The one-dimensional exponential model of [He–H–H–H]⁺

Four electrons on a continuous line repel by w(r) = exp(−r/3), in atomic units. Fixed nuclei of charges 2, 1, 1 and 1 at x = −3.25, −0.25, 1.25 and 3.25 attract each with v(x) = −2 exp(−|x + 3.25|/3) − exp(−|x + 0.25|/3) − exp(−|x − 1.25|/3) − exp(−|x − 3.25|/3). E is the lowest singlet, and E′ the second singlet. Nuclear repulsion is not included.

Bounds, including those on v, orbital energies and Onsager's cost, are rounded outwards (lower ones down, upper ones up). Gaps and the percentage recovered come from the printed numbers.

Cutting the line at ±14 with Neumann conditions can only lower E, and v ≥ −0.076 outside. With one, two, three or four electrons out there, their repulsion dropped and the rest bounded as below, the energy is at least −5.693 − 0.076 = −5.769, −4.327 − 2 × 0.076 = −4.479, −2.420 − 3 × 0.076 = −2.648 or −4 × 0.076 = −0.304. So a lower bound for |x| < 14 holds on the whole line, up to −5.769.

At the nuclei, v(−3.25) = −2 − exp(−1) − exp(−1.5) − exp(−13/6) = −2.706, v(−0.25) = −2 exp(−1) − 1 − exp(−0.5) − exp(−7/6) = −2.654, v(1.25) = −2 exp(−1.5) − exp(−0.5) − 1 − exp(−2/3) = −2.566 and v(3.25) = −2 exp(−13/6) − exp(−7/6) − exp(−2/3) − 1 = −2.054. Inside the cuts, orbitals 1 to 5 have energies of at least −2.420, −2.197, −1.871, −1.519, −1.199. Dropping w gives E ≥ −2 × 2.420 − 2 × 2.197 = −9.234.

Onsager: w is positive definite, so the four electrons with countercharges 1.3, 0.8, 0.8 and 0.6 at −3.25, −0.25, 1.25 and 3.25 have energy ≥ 0, self-terms included. In place of their repulsion, v becomes −0.7 exp(−|x + 3.25|/3) − 0.2 exp(−|x + 0.25|/3) − 0.2 exp(−|x − 1.25|/3) − 0.4 exp(−|x − 3.25|/3), at a cost of ½(4 + 1.3² + 0.8² + 0.8² + 0.6²)w(0) + 0.64w(1.5) + 0.48w(2) + 1.04w(3) + 0.48w(3.5) + 1.04w(4.5) + 0.78w(6.5) ≤ 5.154. The new levels inside the cuts give E ≥ −2 × 0.663 − 2 × 0.535 − 5.154 = −7.550, recovering 65% of w's effect (about 2.59).

A preliminary trial state gives E ≤ −6.63. Bazley's inequality w ≥ P[P(w + c)⁻¹P]⁻¹P − c holds for any projection P and shift c > 0. If P keeps the orbital products with energy under the cutoff −6.63 + 6c, all others stay at or above −6.63, and a finite matrix gives the bound. Projected singly, the pairs in the orbitals (1,1,2,2), even or odd under exchange, would trade means for harmonic means:
pair | number | ⟨w⟩ | 1/⟨1/(w + 0.02)⟩ − 0.02
(1,1) even | 1 | 0.620 | 0.528
(1,2) odd | 3 | 0.513 − 0.138 ≈ 0.375 | 0.318
(1,2) even | 1 | 0.513 + 0.138 ≈ 0.651 | 0.568
(2,2) even | 1 | 0.521 | 0.360
First order is about −9.234 + 0.620 + 3 × 0.375 + 0.651 + 0.521 ≈ −6.317. The cutoff −6.51 keeps 113 singlets and gives −6.646. The best trial state's main configurations in the first eight orbitals have these uncertified weights.
orbitals | energy | in that matrix's lowest state | in the best trial state
(1,1,2,2) | −2 × 2.420 − 2 × 2.197 = −9.234 | 0.5652 | 0.5627
(1,2,2,3) | −2.420 − 2 × 2.197 − 1.871 = −8.685 | 0.2110 | 0.2081
(1,1,2,4) | −2 × 2.420 − 2.197 − 1.519 = −8.556 | 0.1294 | 0.1309
(1,1,2,3) | −2 × 2.420 − 2.197 − 1.871 = −8.908 | 0.0236 | 0.0244
(1,2,2,5) | −2.420 − 2 × 2.197 − 1.199 = −8.013 | 0.0152 | 0.0155
(1,2,3,4) | −2.420 − 2.197 − 1.871 − 1.519 = −8.007 | 0.0134 | 0.0130
(1,1,3,3) | −2 × 2.420 − 2 × 1.871 = −8.582 | 0.0105 | 0.0109
all others | – | 0.0317 | 0.0345

Rayleigh–Ritz with walls at ±14 gives upper bounds, and gaps are relative to w's effect, 2.59.
c | cutoff | Neumann states | lower | upper | gap | time
0.02 | −6.51 | 113 | −6.6453 | −6.6381 | 0.28% | 0.13 s
0.15 | −5.73 | 297 | −6.6424 | −6.6388 | 0.14% | 0.23 s
0.3 | −4.83 | 733 | −6.6412 | −6.6391 | 0.081% | 0.72 s
So −6.6412 ≤ E ≤ −6.6391. The trial state has ⟨Σw⟩ ≈ 2.29 and largest natural occupations 1.974, 1.929, 0.074, 0.020, with 1.70, 0.73, 0.94 and 0.63 electrons nearest to x = −3.25, −0.25, 1.25 and 3.25.

The same method encloses the other state.
state | bound without w (inside the cuts) | main orbitals and weight | lower | upper | minus E
second singlet | −8.908 | (1,1,2,3), 39% | −6.3244 | −6.3226 | [0.3147, 0.3186]

Moving the four nuclei gives:
spacings | nuclear repulsion | that plus E | E′ − E
2, 0.5, 1 | 4.6884 | [−3.4776, −3.4748] | [0.4917, 0.4970]
2.5, 1, 1.5 | 3.6274 | [−3.7260, −3.7236] | [0.4000, 0.4055]
3, 1.5, 2 | 2.84249 | [−3.7988, −3.7966] | [0.3147, 0.3186]
3.5, 2, 2.5 | 2.2527 | [−3.8030, −3.8002] | [0.2544, 0.2598]
4.5, 3, 3.5 | 1.4554 | [−3.7504, −3.7467] | [0.1837, 0.1911]
So along this path the total has a local minimum between (3, 1.5, 2) and (4.5, 3, 3.5).